Band minimum with anisotropic spin–orbit coupling, in a centred rectangular lattice with plane group c2mm

A spin-½ particle in the infinite plane has H = p² + 0.6 p₁σy − 0.3 p₂σx + V, where p₁ and p₂ are the components of −i∇ along ∇x and across it (on the side of ∇y), and

V = −0.8 C₁ − 0.5 C₂
C₁ = cos 2y
C₂ = cos x cos 3y

The coordinates are the phases bᵢ·r of the conventional cell's reciprocal basis, so ∇² = ∂x² + 0.5∂y², with energies in units of ħ²b₁²/2m. Reciprocal vectors G = (h, j) have integer entries with h + j even, and |G|² = h² + 0.5j². Bound its least energy E₁ over all Bloch vectors.

Bounds are rounded outwards (lower ones down, upper ones up), and squared distances are rounded up. Percentages come from the printed numbers.

Term by term, V ≥ v = −(0.8×1 + 0.5×1) = −1.3. First bound E₀, the least energy of p² + V, whose eigenfunction is positive and so fully symmetric.

function | t = p² | mean square
f₁ = 1 | 0 | 1
f₂ = cos x cos y | 1.5 | 1/4
f₃ = cos 2y | 2 | 1/2
f₄ = cos x cos 3y | 5.5 | 1/4
f₅ = cos 4y | 8 | 1/2
f₆ = cos x cos 5y | 13.5 | 1/4

C₁f₁ = f₃
C₂f₁ = f₄
Vf₁ = −0.8 f₃ − 0.5 f₄
C₁f₃ = (1/2) f₁ + (1/2) f₅
C₂f₃ = (1/2) f₂ + (1/2) f₆
Vf₃ = −0.4 f₁ − 0.25 f₂ − 0.4 f₅ − 0.25 f₆

Orthogonal to f₁ and f₃, p² + V ≥ t + v ≥ 1.5 − 1.3 = 0.2. So E = −0.17 is a lower bound if the Schur complement of p² + V − E on f₁ and f₃ is nonnegative. Each other function lowers that by at most the product of its couplings over t + v − E, which leaves [[a, b], [b, c]], with
a = 0.17 − 0.0625/4.37 ≥ 0.1556
c = 1.085 − 0.015625/0.37 − 0.08/6.87 − 0.015625/12.37 ≥ 1.0298
b = −0.4
As a > 0 and ac ≥ b², E₀ ≥ −0.17. From above, f₁ + u f₃ has energy (−0.8 u + u²)/(1 + 0.5 u²), and u = 0.37 gives E₀ ≤ −0.148. More functions give −0.16427 ≤ E₀ ≤ −0.16426.

Without V the least energy is min [p² − 0.6 |p|] = −0.09, so E₁ ≥ −1.3900. Multiplying the minimizing spinor plane wave by that eigenfunction gives E₁ ≤ E₀ − 0.09 ≤ −0.2542. Completing squares, H = (p₁ + 0.3σy)² + (p₂ − 0.15σx)² − 0.1125 + V. A gauge field, even a matrix one, can't bring the kinetic energy below that of the spinor's modulus, so this diamagnetic inequality gives E₁ ≥ E₀ − 0.1125 ≥ −0.2768. Or give a share s of p² to the spin terms and the rest to V, and add the two parts' least energies. These rows include the best of s = 0.1, 0.2, …, 0.9:

s | spin part ≥ | lattice part ≥ | E₁ ≥
0.3 | −0.3000 | −0.2269 | −0.5269
0.5 | −0.1800 | −0.3021 | −0.4821
0.7 | −0.1286 | −0.4435 | −0.5721

V's symmetries, with the spin turned to match, and time reversal leave 1/4 of the zone, a quadrilateral with corners Γ = (0, 0), (0, 1), (3/4, 0) and (1/4, 1). Keep 86 spinor waves, and use H ≥ p² − 0.6 |p| − 1.3 on the rest, with |p| ≥ |G| − max |k|, in a Schur complement at energy 0.6, to get a lower matrix. Cut the domain into cells, and let μ be the lower matrix's least eigenvalue at k, which is at most the lowest band there. For any point c, μ − |k − c|² is concave in k, so its least value at the corners bounds the whole cell. With rounded entries, eight triangles give E₁ ≥ −0.2618:

corners | μ there | c | squared distance to c | least difference
Γ, (0, 1), (1/8, 1/2) | −0.1719, −0.0155, −0.1762 | (0, 0.34) | 0.0578, 0.2178, 0.0285 | −0.2333
Γ, (3/16, 0), (1/4, 1/4) | −0.1719, −0.2473, −0.2405 | (0.21, 0.1) | 0.0491, 0.0056, 0.0129 | −0.2534
Γ, (1/2, 1/2), (1/8, 1/2) | −0.1719, −0.1472, −0.1762 | (0.23, 0.23) | 0.0794, 0.1094, 0.0475 | −0.2566
(1/8, 1/2), (0, 1), (1/4, 1) | −0.1762, −0.0155, −0.0839 | (0.15, 0.59) | 0.0047, 0.1066, 0.0941 | −0.1809
(1/8, 1/2), (1/2, 1/2), (1/4, 1) | −0.1762, −0.1472, −0.0839 | (0.27, 0.52) | 0.0213, 0.0531, 0.1156 | −0.2003
(3/16, 0), (3/8, 0), (1/4, 1/4) | −0.2473, −0.2538, −0.2405 | (0.3, 0.06) | 0.0145, 0.0075, 0.0206 | −0.2618
(1/4, 1/4), (3/8, 0), (1/2, 1/2) | −0.2405, −0.2538, −0.1472 | (0.33, 0.09) | 0.0192, 0.0061, 0.1130 | −0.2602
(3/8, 0), (3/4, 0), (1/2, 1/2) | −0.2538, −0.0839, −0.1472 | (0.39, 0.06) | 0.0021, 0.1314, 0.1089 | −0.2561

Ritz's value at about (0.299, 0), found by the bisection below, gives E₁ ≤ −0.259480. The slack is the distance to the best upper bound, as a share of E₀ − E₁ ≈ 0.0952. Now bisect the worst cell repeatedly, each half keeping its parent's bound if that is better. Here the corner values and distances aren't rounded.

method | E₁ ≥ | slack | time
diamagnetic | −0.2768 | 18% | –
sharing, s = 0.5 | −0.4821 | 234% | –
two triangles | −0.3220 | 66% | 9 ms
eight triangles | −0.2613 | 1.9% | 53 ms
30 triangles | −0.259486 | 0.0063% | 0.2 s

So −0.259486 ≤ E₁ ≤ −0.259480. At Γ the band is at least −0.1719, so the minimum isn't there. The spin terms gain between 1.05 and 1.06 times what they do without V. At other couplings:

spin–orbit terms times | E₀ − E₁ | without V | a near-best k
0.5 | [0.0239, 0.0240] | 0.0225 | (0.15, 0)
1 | [0.0952, 0.0953] | 0.0900 | (0.30, 0)
1.5 | [0.2128, 0.2129] | 0.2025 | (0.45, 0.002)